Two-sided bounds for a Dirac particle in the soft-core Coulomb potential

In the continuum in two dimensions (ħ = c = 1, unit mass), the radial Dirac equations are G′ + κG/r = (1 + E − V)F and F′ − κF/r = (1 − E + V)G, with V = −0.8/√(r² + 25). Bound the lowest level above −1 for κ = −1/2, κ = −3/2 and κ = 1/2. Errors are relative to the binding energy 1 − E.

Bounds are rounded outwards (lower ones down, upper ones up). Errors come from the printed numbers.

Eliminating F shows that Q = ∫[(G′ + κG/r)²/(1 + E − V) + (1 − E + V)G²] dr vanishes on an eigenfunction. Its denominator is positive for E > −1, as V ≤ 0. Completing the square with any guess y(r) for −F/G gives Q ≥ ∫(1 + y²)(L − E)G² dr, where L = V + (1 − y² + y′ − 2κy/r)/(1 + y²). So E ≥ inf L. Since Q falls as E rises, any G with Q < 0 at a trial energy under 1 puts a level below it (Talman's minimax). Averages are taken in G². From a simple start, and with coefficients from convex optimization, each step adds the term that does best and can be rounded and proved in interval arithmetic, with near ties going to the shorter formula. A few of the others, picked by rank, are compared with it, using unrounded and uncertified optima. The tables give L at a few radii, the lower bound's error, and the time to round and prove it. Errors are measured from the middle of a validated node count's interval.

Take κ = −1/2.
1. With y = 0.09, L = V + (0.9919 + 0.09/r)/1.0081 ≥ 0.876, tightest at r ≈ 2.7.
2. Adding e^(−0.2r) removes 91% of the error. That gain would be 95% as large with r/√(25 + r²) and 38% with r/(1 + r). With y = 0.184 − 0.184e^(−0.2r), y′ + y/r = 0.184/r + 0.0368(r − 5)e^(−0.2r)/r and L ≥ 0.8961, tightest at r ≈ 4.0.
3. Adding r e^(−0.5r) removes 95% of the error. That gain would be 99% as large with e^(−r) and 60% with 1/(0.2 + r). With y = 0.1879 − 0.1878e^(−0.2r) − 0.00895r e^(−0.5r), y′ + y/r = 0.1879/r + 0.03756(r − 5)e^(−0.2r)/r + 0.004475(r − 4)e^(−0.5r) and L ≥ 0.898024, tightest at r ≈ 2.5 and 7.6.
4. Adding 1/(5 + r) removes 56% of the error. That gain would be 59% as large with r/(4 + r²) and 6.4% with e^(−2r). With y = 0.2317 − 0.05e^(−0.2r) − 0.0178r e^(−0.5r) − 0.9074/(5 + r), y′ + y/r = 0.2317/r + 0.01(r − 5)e^(−0.2r)/r + 0.0089(r − 4)e^(−0.5r) − 4.537/(r(5 + r)²) and L ≥ 0.898077, tightest at r ≈ 2.7 and 8.0.
A node count gives 0.89811862 < E < 0.89811863.
step | L(0.5) | L(1.8) | L(3.9) | L(6.8) | L(10) | error | time
1 | 1.003 | 0.883 | 0.881 | 0.902 | 0.921 | 22% | 10 ms
2 | 0.9085 | 0.8997 | 0.8962 | 0.8975 | 0.8994 | 2.0% | 60 ms
3 | 0.898093 | 0.898069 | 0.898113 | 0.898051 | 0.898336 | 0.093% | 0.2 s
4 | 0.898097 | 0.898113 | 0.898118 | 0.898097 | 0.898148 | 0.041% | 0.4 s
G = √r e^(−0.21r) has ⟨V⟩ ≈ −0.119814 and ⟨0.21²/(1.9021 − V)⟩ ≈ 0.021816, whose sum is below −0.0979, so E ≤ 0.9021 (3.9%). G = √r e^(−0.365√(r² + 36)) has ⟨V⟩ ≈ −0.123065369 and ⟨(0.365r/√(36 + r²))²/(1.898125 − V)⟩ ≈ 0.021189828, whose sum is below −0.101875, so E ≤ 0.898125 (0.0063%). The Schrödinger equation gives about 0.8981615, rest mass included, which these bounds exclude even without the node count.

Take κ = −3/2. As V ≥ −0.8/r, E ≥ √(1 − (0.8/1.5)²) ≥ 0.8459 (146%).
1. With y = 0.12, L = V + (0.9856 + 0.36/r)/1.0144 ≥ 0.9283, tightest at r ≈ 5.9.
2. Adding e^(−0.2r) removes 96% of the error. That gain would be 96% as large with r/(4 + r²). With y = 0.1536 − 0.1536e^(−0.2r), y′ + 3y/r = 0.4608/r + 0.03072(r − 15)e^(−0.2r)/r and L ≥ 0.93698, tightest at r ≈ 6.7.
3. Adding r/(4 + r²) removes 64% of the error. That gain would be 92% as large with e^(−2r). With y = 0.158 − 0.135e^(−0.2r) − 0.0746r/(4 + r²), y′ + 3y/r = 0.474/r + 0.027(r − 15)e^(−0.2r)/r − 0.1492(8 + r²)/(4 + r²)² and L ≥ 0.93723, tightest at r ≈ 4.2 and 10.
A node count gives 0.93736856 < E < 0.93736857.
step | L(2) | L(4.6) | L(7.5) | L(11) | L(20) | error | time
1 | 1.0005 | 0.9310 | 0.9302 | 0.9377 | 0.9505 | 14% | 10 ms
2 | 0.94263 | 0.93721 | 0.93699 | 0.93707 | 0.93940 | 0.62% | 0.1 s
3 | 0.93785 | 0.93724 | 0.93729 | 0.93725 | 0.93905 | 0.22% | 0.2 s
G = r^(3/2) e^(−0.23r) has ⟨V⟩ ≈ −0.087441 and ⟨0.23²/(1.9387 − V)⟩ ≈ 0.026114, whose sum is below −0.0613, so E ≤ 0.9387 (2.1%). G = r^(3/2) e^(−0.31√(r² + 36)) has ⟨V⟩ ≈ −0.090405573 and ⟨(0.31r/√(36 + r²))²/(1.9373744 − V)⟩ ≈ 0.027779901, whose sum is below −0.0626256, so E ≤ 0.9373744 (0.0093%).

Take κ = 1/2.
1. With y = −0.95/r + 0.12, y′ − y/r = 1.9/r² − 0.12/r and L ≥ 0.9273, tightest at r ≈ 6.0.
2. Adding e^(−0.2r) removes 98% of the error. That gain would be 92% as large with r/(2 + r). With y = −0.948/r + 0.151 − 0.1624e^(−0.2r), y′ − y/r = 1.896/r² − 0.151/r + 0.03248(5 + r)e^(−0.2r)/r and L ≥ 0.93654, tightest at r ≈ 4.2 and 9.9.
A node count gives 0.93669288 < E < 0.93669289.
step | L(2) | L(4.4) | L(7.4) | L(11) | L(20) | error | time
1 | 0.9962 | 0.9319 | 0.9288 | 0.9363 | 0.9495 | 15% | 70 ms
2 | 0.93715 | 0.93655 | 0.93663 | 0.93658 | 0.93910 | 0.24% | 0.1 s
G = r^(3/2) e^(−0.24r) has ⟨V⟩ ≈ −0.089699 and ⟨(2/r − 0.24)²/(1.9381 − V)⟩ ≈ 0.027714, whose sum is below −0.0619, so E ≤ 0.9381 (2.2%). G = r^(3/2) e^(−0.314√(r² + 36)) has ⟨V⟩ ≈ −0.090926378 and ⟨(2/r − 0.314r/√(36 + r²))²/(1.936697 − V)⟩ ≈ 0.027623303, whose sum is below −0.063303, so E ≤ 0.936697 (0.0065%).

Without the node counts, the best bounds above put E(−3/2) − E(−1/2) between 0.03910 and 0.03930, and E(1/2) − E(−3/2) between −0.00084 and −0.00053, which fixes the sign of this spin–orbit splitting.